Two-electron density-matrix bounds for quintet NiO₂, (14e, 9o)

The model geometry, chosen for the quintet, is C2v, with these bond lengths in Å: each Ni–O 1.68. Angle: O1–Ni–O2 134°. H is the Coulomb Hamiltonian of 14 electrons in the 9 natural orbitals of a ⁵A₂ CASSCF/cc-pVDZ solution, with 15 inner orbitals (8 a₁, 3 b₁, 4 b₂) kept full. This finite model is defined by its integrals in double precision, and its lower bounds say nothing about the continuum.

Orbitals (C2v labels; main atomic weights):
1 (a₂): π(Ni–O); O 2p 91%, Ni 3d 8%
2 (b₂): σ(Ni–O); O 2p 91%
3 (a₁), 4 (b₁), 5 (a₁), 6 (b₂), 7 (a₂): Ni 3d
8 (a₁): nonbonding; O 2p 96%
9 (b₂): nonbonding; O 2p 99%

The determinant Φ with occupations |222221111⟩ and unpaired spins up lies at −1656.4923 hartree. E is H's lowest quintet eigenvalue, in millihartree (mEh) from there, and −E will be called the correlation energy. How closely does each positivity condition bound E, and what does it forbid?

Energy bounds are rounded outwards (lower ones down, upper ones up). The gaps and percentages that follow come from the printed numbers, and are rounded down where marked ≥.

⟨H⟩ is linear in the one- and two-electron density matrices (the moments), so its minimum under conditions that every state obeys is a lower bound, here certified in interval arithmetic. The minimizing moments are called the optimum. With annihilators a, occupations n = a†a and their total N, ⟨B†B⟩ ≥ 0 for any linear combination B of monomials aa (D), a†a† (Q) or a†a (G). For aaa (T1) or a†aa (T2), the three-electron terms cancel in ⟨B†B + BB†⟩ ≥ 0. With S_z = S = 2, the sum rules are ⟨X(N↑ − 9)⟩ = ⟨X(N↓ − 5)⟩ = ⟨XS₊⟩ = 0 for X = 1 or a†a. They fix 36 ↑↑, 45 ↑↓ and 10 ↓↓ electron pairs, and 0, 0 and 6 hole pairs. The 1,271 distinct moments fill blocks of these sizes.
operators | A₁ | A₂ | B₁ | B₂
D, Q, ΔS_z = 0 | 23 | 18 | 18 | 22
D, Q, ΔS_z = ±1 | 7 | 9 | 9 | 11
G, ΔS_z = 0 | 46 | 36 | 36 | 44
G, ΔS_z = ±1 | 23 | 18 | 18 | 22
T1, ΔS_z = ±1/2 | 81 | 79 | 83 | 81
T1, ΔS_z = ±3/2 | 19 | 21 | 25 | 19
T2, ΔS_z = ±1/2 | 270 | 255 | 258 | 270
T2, ΔS_z = ±3/2 | 81 | 79 | 83 | 81

H couples Φ by V = 33 mEh to a function with occupations |222112211⟩ that lies Δ = 124 above it, so those two alone reach about Δ/2 − √(V² + Δ²/4) = −8.2. Full CI (33 ⁵A₂ functions) gives a state Ψ with the leading weights |222221111⟩ 0.934, |222112211⟩ 0.056, |211222121⟩ 0.0040, |121221221⟩ 0.0039, |212212121⟩ 0.00094, |112222211⟩ 0.00041 and occupations 1.995, 1.994, 1.992, 1.944, 1.943, 1.062, 1.061, 1.009, 1.000. Ψ proves E ≤ −12.7314 and is numerically exact, so a lower bound's gap to that is its own slack. Among cheaper upper bounds, CISD (22 functions) gives −12.663 and CISDT (32 functions) gives −12.7310, with excitations counted by orbital occupations.

In the ladder, Pauli caps each spin orbital at one electron. An eigenvalue is the least value of a condition's mean square over B with coefficients of norm 1, and the last column has those below −10⁻⁵ of the next two conditions, at each optimum.
conditions | E ≥ | gap | gap over −E | seconds | eigenvalues
D | −15903 | 15890.2686 | 124812% | 0.8 | Q −6.0, G −45
D+Pauli | −13688 | 13675.2686 | 107414% | 0.6 | Q −1.0, G −11
DQ | −435 | 422.2686 | 3317% | 1.3 | G −0.89, T1 −0.47
DG | −27.43 | 14.6986 | 115% | 1.2 | Q −0.18, T1 −0.18
DQG | −16.16 | 3.4286 | 27% | 1.5 | T1 −0.013, T2 −0.019
DQG+T1 | −13.030 | 0.2986 | 2.3% | 3.5 | T2 −0.00090
DQG+T2 | −12.7328 | 0.0014 | 0.011% | 6.3 | –
DQG+T1+T2 | −12.7323 | 0.0009 | 0.0071% | 7.9 | –

D alone lets orbital 1 [π(Ni–O)] hold 6.95 electrons, and Pauli closes 14% of the D gap.

The D+Pauli optimum violates Q, for example on orbital 7 [Ni 3d]. For B = a†₇↑a†₇↓, B†B = (1−n₇↑)(1−n₇↓) = 1 − n₇↑ − n₇↓ + n₇↑n₇↓ has the rounded mean 0.000 in Ψ, but −1.000 in that optimum. In all, Q closes 97% of the D+Pauli gap. Imposing this inequality alone gives E ≥ −13619, or 0.5% of the gain from Q.

The DQ optimum violates G, for example on orbitals 1 [π(Ni–O)], 4 [Ni 3d] and 8 [nonbonding]. Take B₁ = n₄↓, B₂ = n₁↓ and B₃ = n₈↓.
rounded mean of | Ψ | DQ
B₁†B₁ = n₄↓ | 0.944 | 0.673
B₂†B₂ = n₁↓ | 0.995 | 0.562
B₃†B₃ = n₈↓ | 0.009 | 0.450
B₁†B₂ = n₁↓n₄↓ | 0.939 | 0.692
B₁†B₃ = n₄↓n₈↓ | 0.009 | 0.579
B₂†B₃ = n₁↓n₈↓ | 0.005 | 0.015
For B = B₁ − B₂ − B₃, the last column gives ⟨B†B⟩ = 0.673 + 0.562 + 0.450 − 2×0.692 − 2×0.579 + 2×0.015 = −0.827, against 0.062 in Ψ. In all, G closes 99.2% of the DQ gap. Imposing this 3×3 block alone gains next to nothing. All of G on these 3 orbitals gains next to nothing.

The DG optimum violates Q, for example on orbitals 4, 5 [Ni 3d]. For B = a†₄↓a†₅↓, B†B = (1−n₄↓)(1−n₅↓) = 1 − n₄↓ − n₅↓ + n₄↓n₅↓ has the mean 0.056 in Ψ, but −0.078 in that optimum. In all, Q closes 77% of the DG gap. Imposing this inequality alone gives E ≥ −25.19, or 20% of the gain from Q. All of Q on these 2 orbitals gives E ≥ −25.19, or 20% of that gain.

The DQG optimum violates T1, for example on orbitals 1 [π(Ni–O)], 2 [σ(Ni–O)], 6, 7 [Ni 3d] and 9 [nonbonding]. Take B₁ = a₉↓a₇↓a₆↓ and B₂ = a₉↓a₂↓a₁↓ (braces are anticommutators).
rounded mean of | Ψ | DQG
{B₁†, B₁} = n₆↓n₇↓n₉↓ + (1−n₆↓)(1−n₇↓)(1−n₉↓) = 1 − n₆↓ − n₇↓ − n₉↓ + n₆↓n₇↓ + n₆↓n₉↓ + n₇↓n₉↓ | 0.934 | 0.915
{B₂†, B₂} = n₁↓n₂↓n₉↓ + (1−n₁↓)(1−n₂↓)(1−n₉↓) | 0.000 | −0.003
{B₁†, B₂} = [n₉↓ + (1−n₉↓)]a†₆↓a†₇↓a₂↓a₁↓ = a†₆↓a†₇↓a₂↓a₁↓ | 0.020 | 0.088
The last column's −0.003 for B₂ is already impossible, and the cross term makes it worse. For B = B₁ − 6B₂, ⟨B†B + BB†⟩ = 0.915 − 36×0.003 − 12×0.088 = −0.249, against 0.694 in Ψ. In all, T1 closes 91% of the DQG gap. Imposing this 2×2 block alone gives E ≥ −15.12, or 33% of the gain from T1. All of T1 on these 5 orbitals gives E ≥ −14.95, or 39% of that gain.

The DQG optimum violates T2, for example on orbitals 1 [π(Ni–O)], 2 [σ(Ni–O)], 6, 7 [Ni 3d] and 9 [nonbonding]. Take B₁ = a†₁↓a₉↓a₆↓ and B₂ = a†₇↓a₉↓a₂↓.
rounded mean of | Ψ | DQG
{B₁†, B₁} = (1−n₁↓)n₆↓n₉↓ + n₁↓(1−n₆↓)(1−n₉↓) = n₁↓ − n₁↓n₆↓ − n₁↓n₉↓ + n₆↓n₉↓ | 0.934 | 0.919
{B₂†, B₂} = n₂↓(1−n₇↓)n₉↓ + (1−n₂↓)n₇↓(1−n₉↓) | 0.000 | −0.003
{B₁†, B₂} = [n₉↓ + (1−n₉↓)]a†₆↓a†₇↓a₂↓a₁↓ = a†₆↓a†₇↓a₂↓a₁↓ | 0.020 | 0.088
The last column's −0.003 for B₂ is already impossible, and the cross term makes it worse. For B = B₁ − 7B₂, ⟨B†B + BB†⟩ = 0.919 − 49×0.003 − 14×0.088 = −0.460, against 0.654 in Ψ. In all, T2 closes 99.96% of the DQG gap. Imposing this 2×2 block alone gives E ≥ −15.79, or 11% of the gain from T2. All of T2 on these 5 orbitals gives E ≥ −15.22, or 27% of that gain.

T2 closes 99.7% of the DQG+T1 gap. Its eigenvalue −0.00090 at that optimum belongs to B = 0.40 n₁↓a₇↓ − 0.35 a†₆↓a₉↓a₇↓ + 0.29 n₉↓a₁↓ + 0.28 a†₆↓a₉↓a₁↓ − 0.28 a†₅↓a₈↓a₁↓ + …

The optima's moments, here and above, are uncertified. In this selection, n with no arrow counts both spins, and S is an orbital's spin.
rounded mean of | Ψ | DQG+T1+T2 | DQG+T1 | DQG | DQ
n₁ | 1.995 | 1.995 | 1.994 | 1.979 | 1.562
n₂ | 1.994 | 1.994 | 1.993 | 1.979 | 1.556
n₃ | 1.992 | 1.992 | 1.989 | 1.974 | 1.679
n₄ | 1.944 | 1.944 | 1.941 | 1.934 | 1.673
n₅ | 1.943 | 1.943 | 1.940 | 1.936 | 1.699
n₆ | 1.062 | 1.062 | 1.066 | 1.084 | 1.462
n₇ | 1.061 | 1.061 | 1.064 | 1.076 | 1.438
n₈ | 1.009 | 1.009 | 1.011 | 1.019 | 1.450
n₉ | 1.000 | 1.000 | 1.003 | 1.018 | 1.481
S₈·S₉ | 0.248 | 0.248 | 0.247 | 0.245 | 0.020
S₇·S₉ | 0.235 | 0.235 | 0.234 | 0.230 | 0.141

So −12.7323 ≤ E ≤ −12.7314. CISD provably holds at least 12.663/16.16 ≥ 78.3% of the correlation energy by DQG, and 12.663/12.7323 ≥ 99.4% by DQG+T1+T2.